Order of two Bloch levels at M in a hexagonal lattice with space group P6₃cm

A particle in the infinite continuum has H = −∇² + V, with

V = 0.3 C₁ − 0.3 C₂ − 0.2 C₃
C₁ = cos x + cos y + cos(x − y)
C₂ = [cos x + cos y + cos(x − y)] sin 2z
C₃ = [sin(2x − y) − sin(x − 2y) − sin(x + y)] sin z

The coordinates are the phases bᵢ·r of the cell's reciprocal basis, so ∇² = ∂x² + ∂x∂y + ∂y² + 0.5∂z², with energies in units of ħ²b₁²/2m. Reciprocal vectors G = (h, j, l) have integer entries, and |G|² = h² + hj + j² + 0.5l².

At Bloch vector k = (1/2, 0, 0), sector A is even under (x, y, z) → (−x, −x + y, z) and (−x, −y, z + π). Sector B is odd under (−x, −x + y, z) and (−x, −y, z + π). Bound their lowest levels, E_A and E_B, and Δ = E_B − E_A.

Bounds are rounded outwards (lower ones down, upper ones up), and each term in a sum's upper bound is rounded up. Percentages, and bounds on Δ for this V, come from the printed numbers.

Term by term V ≥ −(0.3×3 + 0.3×3 + 0.2×3) = −2.4, and subdividing the cell proves V ≥ v = −0.901.

Sector A has symmetrized waves of kinetic energy 0.25, 0.75, 1.25, …, of which eleven are needed.

function | kinetic energy t | mean square
f₁ = cos(x/2) | 0.25 | 1/2
f₂ = cos(x/2 − y) | 0.75 | 1/2
f₃ = cos(3x/2 − y) + cos(x/2 + y) | 1.75 | 1
f₄ = cos(3x/2) | 2.25 | 1/2
f₅ = sin(3x/2 − y) sin z − sin(x/2 + y) sin z | 2.25 | 1/2
f₆ = cos(x/2) sin 2z | 2.25 | 1/4
f₇ = cos(x/2 − y) sin 2z | 2.75 | 1/4
f₈ = cos(3x/2 − y) sin 2z + cos(x/2 + y) sin 2z | 3.75 | 1/2
f₉ = sin(3x/2 − 2y) sin z + sin(x/2 − 2y) sin z | 3.75 | 1/2
f₁₀ = cos(3x/2) sin 2z | 4.25 | 1/4
f₁₁ = sin(5x/2 − y) sin z − sin(3x/2 + y) sin z | 5.25 | 1/2

C₁f₁ = (1/2) f₁ + f₂ + (1/2) f₃ + (1/2) f₄
C₂f₁ = (1/2) f₆ + f₇ + (1/2) f₈ + (1/2) f₁₀
C₃f₁ = (1/2) f₅ − (1/2) f₉ + (1/2) f₁₁
Vf₁ = 0.15 f₁ + 0.3 f₂ + 0.15 f₃ + 0.15 f₄ − 0.1 f₅ − 0.15 f₆ − 0.3 f₇ − 0.15 f₈ + 0.1 f₉ − 0.15 f₁₀ − 0.1 f₁₁

So f₁ has energy θ = 0.25 + 0.15 = 0.4, and squared couplings (after normalization) w₂ = 0.3² = 0.09, w₃ = 0.15²×2 = 0.045, w₄ = 0.15² = 0.0225, w₅ = 0.1² = 0.01, w₆ = 0.15²/2 = 0.01125, w₇ = 0.3²/2 = 0.045, w₈ = 0.15² = 0.0225, w₉ = 0.1² = 0.01, w₁₀ = 0.15²/2 = 0.01125 and w₁₁ = 0.1² = 0.01. W = V − v is nonnegative with mean 1.051 in f₁, so Cauchy–Schwarz gives W ≥ |Wf₁⟩⟨Wf₁|/⟨f₁, Wf₁⟩ (Aronszajn). This rank-one term lifts the lowest level of −∇² + v from −0.651 to at least E, for any E between that and the next level, −0.151, at which Σ w/(t + v − E) ≤ 1.051²/(E + 0.651) − 1.051. At E = −0.22 the left side is 0.09/0.069 + 0.045/1.069 + 0.04375/1.569 + 0.045/2.069 + 0.0325/3.069 + 0.01125/3.569 + 0.01/4.569 ≤ 1.305 + 0.043 + 0.028 + 0.022 + 0.011 + 0.004 + 0.003 = 1.416 and the right is at least 1.511, so E_A ≥ −0.22. V averages 0 in f₂, so f₁ + u f₂ has energy (0.4 + 0.6 u + 0.75 u²)/(1 + u²), and u = −0.57 gives E_A ≤ 0.23.

Sector B starts at t = 0.25, 1.75, 2.25, …, of which nine are needed.

function | t | mean square
g₁ = sin(x/2) | 0.25 | 1/2
g₂ = sin(3x/2 − y) + sin(x/2 + y) | 1.75 | 1
g₃ = sin(3x/2) | 2.25 | 1/2
g₄ = cos(3x/2 − y) sin z − cos(x/2 + y) sin z | 2.25 | 1/2
g₅ = sin(x/2) sin 2z | 2.25 | 1/4
g₆ = sin(3x/2 − y) sin 2z + sin(x/2 + y) sin 2z | 3.75 | 1/2
g₇ = cos(3x/2 − 2y) sin z − cos(x/2 − 2y) sin z | 3.75 | 1/2
g₈ = sin(3x/2) sin 2z | 4.25 | 1/4
g₉ = cos(5x/2 − y) sin z − cos(3x/2 + y) sin z | 5.25 | 1/2

C₁g₁ = −(1/2) g₁ + (1/2) g₂ + (1/2) g₃
C₂g₁ = −(1/2) g₅ + (1/2) g₆ + (1/2) g₈
C₃g₁ = (1/2) g₄ + (1/2) g₇ − (1/2) g₉
Vg₁ = −0.15 g₁ + 0.15 g₂ + 0.15 g₃ − 0.1 g₄ + 0.15 g₅ − 0.15 g₆ − 0.1 g₇ − 0.15 g₈ + 0.1 g₉

Here θ = 0.25 − 0.15 = 0.1, and w₂ = 0.15²×2 = 0.045, w₃ = 0.15² = 0.0225, w₄ = 0.1² = 0.01, w₅ = 0.15²/2 = 0.01125, w₆ = 0.15² = 0.0225, w₇ = 0.1² = 0.01, w₈ = 0.15²/2 = 0.01125 and w₉ = 0.1² = 0.01. Now W has mean 0.751, and E = 0 lies between −0.651 and 0.849. The sum is 0.045/0.849 + 0.04375/1.349 + 0.0325/2.849 + 0.01125/3.349 + 0.01/4.349 ≤ 0.054 + 0.033 + 0.012 + 0.004 + 0.003 = 0.106, against 0.751²/0.651 − 0.751 ≥ 0.115, so E_B ≥ 0. V averages 0 in g₂, so g₁ + u g₂ has energy (0.1 + 0.6 u + 3.5 u²)/(1 + 2 u²), and u = −0.089 gives E_B ≤ 0.08.

So far −0.23 ≤ Δ ≤ 0.3, which leaves the order open. Now let P project on a sector's n functions of least kinetic energy, listed above or not. Ritz's upper bound ignores the rest. Schur's lower bound keeps the couplings to them, but lowers V to −0.901 among them. Aronszajn's lowers W = V + 0.901 ≥ 0 to WP(PWP)⁻¹PW, and also bounds the second level, which Temple's inequality needs.

sector | n | Ritz (upper) | Schur | Aronszajn | Temple | (upper − best lower)/splitting | time
A | 1 | 0.40 | −0.31 | −0.22 | no bound | 429% | 13 ms
A | 4 | 0.227 | 0.158 | 0.165 | −0.076 | 43% | 5 ms
A | 10 | 0.212 | 0.174 | 0.178 | 0.064 | 24% | 45 ms
A | 27 | 0.18639 | 0.18542 | 0.18544 | 0.17729 | 0.66% | 31 ms
A | 64 | 0.185595 | 0.185567 | 0.185567 | 0.185110 | 0.019% | 39 ms
A | 141 | 0.18556953 | 0.18556947 | 0.18556947 | 0.18556786 | 4.2×10⁻⁵% | 79 ms
B | 1 | 0.100 | −0.003 | 0.009 | −0.071 | 63% | 5 ms
B | 7 | 0.055 | 0.037 | 0.038 | 0.019 | 12% | 4 ms
B | 20 | 0.04149 | 0.04112 | 0.04113 | 0.03999 | 0.25% | 6 ms
B | 50 | 0.041190 | 0.041169 | 0.041169 | 0.041053 | 0.015% | 16 ms
B | 115 | 0.04117088 | 0.04117081 | 0.04117081 | 0.04117021 | 4.8×10⁻⁵% | 39 ms

Hence −0.14439872 ≤ Δ ≤ −0.14439859, and B is lower. Among all the levels at this k (uncertified), E_A is band 2 and E_B is band 1.

First-order perturbation theory gives Δ = −0.3. Second order gives 0.4 − 0.09/0.5 − 0.045/1.5 − 0.04375/2 − 0.045/2.5 − 0.0325/3.5 − 0.01125/4 − 0.01/5 ≈ 0.13603 for A, which is provably too low, by about 34% of |Δ|. For B it gives 0.1 − 0.045/1.5 − 0.04375/2 − 0.0325/3.5 − 0.01125/4 − 0.01/5 ≈ 0.03403, which is provably too low, by about 4.9% of |Δ|.

With λV in place of V, the two unrounded second-order sums predict Δ ≈ −0.3 λ + 0.198 λ².

λ | predicted | certified Δ
−1 | 0.498 | [0.471, 0.472]
0.25 | −0.0626 | [−0.0630, −0.0629]
0.5 | −0.101 | [−0.105, −0.104]
1 | −0.102 | [−0.145, −0.144]
2 | 0.192 | [−0.159, −0.158]
4 | 1.97 | [−0.141, −0.140]